Glauber dynamics of the Ising ferromagnet on the pyrochlore lattice

Every site of the pyrochlore lattice (each site has 6 neighbours) has a spin + or −. A configuration's weight has a factor 5/4 per bond with equal spins. At rate 1 each site is redrawn given the rest. Bound the generator's least nonzero decay rate Δ, for all large periodic systems whose sides are multiples of 6 cells.

All bounds and ranges are rounded outwards (lower limits down, upper ones up). The percentage width comes from the printed bounds.

Dobrushin's bound. A one-site difference between two coupled copies heals at rate 1. It spreads to a neighbour no faster than its influence, the total variation by which it changes that neighbour's law. So Δ ≥ 1 − Σ influence. Throughout, outside neighbours are treated as independent, even if shared or adjacent, which only adds cases. A site's law, as one neighbour (the partner) changes, with one row for each value of its odds:
other neighbours | odds +:− without the partner | P(+) if the partner is +, − | influence (decimals rounded up)
+++++ | 3125:1024 | 15625/19721, 625/881 | 0.0829
++++− | 125:64 | 625/881, 25/41 | 0.0997
+++−− | 5:4 | 25/41, 1/2 | 9/82
++−−− | 4:5 | 1/2, 16/41 | 9/82
+−−−− | 64:125 | 16/41, 256/881 | 0.0997
−−−−− | 1024:3125 | 256/881, 4096/19721 | 0.0829
Here 1 − (6·9/82) gives Δ ≥ 14/41.

Pairs. Minus the generator is a sum H of projectors hₓ = 1 − (conditional average over site x), which commute unless adjacent, so H² ≥ H + Σ{h,h′} over bonds. Also {h,h′} ≥ −c(h + h′), with c the two sites' maximal correlation given the rest. The largest distinct values:
their odds without each other | joint weights | c²
5:4, 5:4 | [[25,16], [16,16]] | 144²/(41·32·41·32) = 81/6724
So the largest c equals the largest influence, and this gains nothing on Dobrushin.

Clusters. A semidefinite program shares the products in H² among the bonds and the connected sets of k sites, so that each set's Σb{h,h′} + Σah is ≥ 0 for every boundary. Then Δ ≥ 1 − Σa, summed over the sets that contain a site.
k | shapes | boundary cases | Δ ≥ (each a constant) | Δ ≥ (each a depends on the neighbours) | unknowns in the latter | seconds
2 | 1 | 21 | 0.341 | 0.359 | 12 | 0.03
3 | 2 | 161 | 0.341 | 0.369 | 57 | 0.3
4 | 3 | 881 | 0.357 | 0.373 | 125 | 9
Without the positive products of non-neighbours, k = 4 gives 0.372.

Upper bound. Δ ≤ ⟨H²⟩/⟨H⟩ for any test function. Take Σεₓuₓ, with u = 1, −1 on +, − and ε of one sign. With dₓ = hₓuₓ, the ratio is 1 + 2Σ_bonds Re(ε*ε′)⟨dd′⟩/Σ_sites |ε|²⟨d²⟩. Each average lies between its extremes over all boundary conditions of a surrounding patch:
patch | ⟨d²⟩ | ⟨dd′⟩ | Δ ≤
10 sites (0.02 s) | 0.878 to 0.926 | −0.0963 to −0.0883 | 0.428
14 sites (0.04 s) | 0.887 to 0.921 | −0.0959 to −0.09 | 0.414
20 sites (0.4 s) | 0.899 to 0.919 | −0.0955 to −0.0916 | 0.402
Per cell, the last is 1 + (−24·0.0916)/(4·0.919). So 0.373 ≤ Δ ≤ 0.402, a width of 7.2% of the upper bound.